The head of the 1 ← 0 band of ⁷Li¹⁰⁷Ag

For the ¹Σ⁺ state of ⁷Li¹⁰⁷Ag, let ρ = r/(2.399 Å) > 0 be the scaled bond length and z = 1 − 1/ρ. At rotational quantum number J, in cm⁻¹,

H_J = 0.4449(−d²/dρ² + J(J + 1)/ρ²) + V, V = 76400z² − 25000z³ − 55000z⁴ − 34000z⁵ + 510000z⁶.

The constant B = 0.4449 belongs to the reduced mass 6.5839 u. V was fitted to CCSD(T)/def2-TZVPP energies from 1.98 to 3.07 Å (rms error 1 cm⁻¹ about its unrounded minimum) and made to keep a single well outside that range; the rounded numbers define H_J.

Its eigenvalues are E(v, J), v = 0, 1, …. The R branch has lines R(J) = E(1, J + 1) − E(0, J). Find a J at which they stop rising and turn back, and prove it. All claims are about this model, not about experiment.

Bounds, including derived ones, are rounded outwards (lower ones down, upper ones up). Widths come from the rounded bounds, not all of which are printed.

An uncertified grid solution has rotational constants B₀ = 0.442756 and B₁ = 0.438477. With m = J + 1 the lines are then near 364.13 + 0.881233m − 0.004279m², highest at J ≈ 102.0. The centrifugal term −4Dm³, with D = 0.4449²/76400 = 2.59×10⁻⁶, moves this to 78.8, and the grid's own lines peak at J = 81. A proof needs opposite signs for

R(81) − R(80) = E(1, 82) − E(1, 81) − E(0, 81) + E(0, 80),
R(82) − R(81) = E(1, 83) − E(1, 82) − E(0, 82) + E(0, 81).

Upper bounds alone decide neither. Sharp lower bounds up to v = 1 need a rough one on v = 2. Sturm's theorem gives V ≥ 65000(z + 0.005)² − 12 on z < 1. This Kratzer potential has the exact levels 65000·1.005²·(1 − g/n²) − 12, with g = 65000/0.4449 = 146100.247 and n = v + ½ + √(g + (J + ½)²). Hence E(2, 80) ≥ 3573.3 (n = 393.115536), E(2, 81) ≥ 3638.7 (n = 393.322846), E(2, 82) ≥ 3704.7 (n = 393.532604) and E(2, 83) ≥ 3771.5 (n = 393.744805).

At J = 82, the 2 functions ρ^(411.5 + k) exp(−393ρ), k = 0, 1, have Ritz values θ = 3080.349, 3415.654, rounded up. The residuals (H − θᵢ)φᵢ of the Ritz vectors have the Gram matrix

G ≈ [9.498, −4.138; −4.138, 35.18].

The distances to 3704.7 are d = 624.4, 289.0. Lehmann's lower bounds are the eigenvalues of the matrix form of Temple's formula,

θᵢδᵢⱼ − Gᵢⱼ/√(dᵢdⱼ) ≈ [3080.333, 0.010; 0.010, 3415.531],

namely E(0, 82) ≥ 3080.333 and E(1, 82) ≥ 3415.531.

The table's first two rows take their upper bounds from ρ^411.5 to ρ^412.5, times exp(−393ρ), and each later row adds one power at either end. Widths of enclosures are relative to 2B = 0.8898, the spacing of lines near the band's origin. Bounds that are not printed are kept to 7 decimals. Lehmann's times leave out optimizing the Kratzer potential and the exponents.

lower bounds | width of E(0, 82) | width of E(1, 82) | R(81) − R(80) | R(82) − R(81) | time
Kratzer | 1110% | 3020% | [−37, 37] | [−37, 37] | 200 ms
Lehmann, 2 functions | 1.8% | 14% | [−0.25, 0.17] | [−0.18, 0.28] | 20 ms
Lehmann, 4 functions | 0.0063% | 13% | [−0.12, 0.12] | [−0.13, 0.11] | 20 ms
Lehmann, 6 functions | 0.00018% | 0.0063% | [0.00357, 0.00373] | [−0.008813, −0.008725] | 30 ms
Lehmann, 8 functions | 1.1×10⁻⁵% | 0.00035% | [0.0036396, 0.0036457] | [−0.0087824, −0.0087758] | 30 ms

Both signs are first decided with 6 functions. The last row gives

J | E(0, J) | E(1, J + 1) | R(J)
80 | [2946.8045013, 2946.8045014] | [3349.1929960, 3349.1929988] | [402.3884946, 402.3884975]
81 | [3013.2261720, 3013.2261721] | [3415.6183092, 3415.6183123] | [402.3921371, 402.3921403]
82 | [3080.3392093, 3080.3392094] | [3482.7225673, 3482.7225706] | [402.3833579, 402.3833613]

So the R branch of ⁷Li¹⁰⁷Ag turns back at J = 81, about 38.3 cm⁻¹ above the band's origin. The rigid estimate 102.0 is 21 lines too late, and the corrected one, 78.8, is 2 lines too early.

Gaps and ratios use the printed bounds unless stated. Intermediate decimals and uncertified values are each rounded from full precision.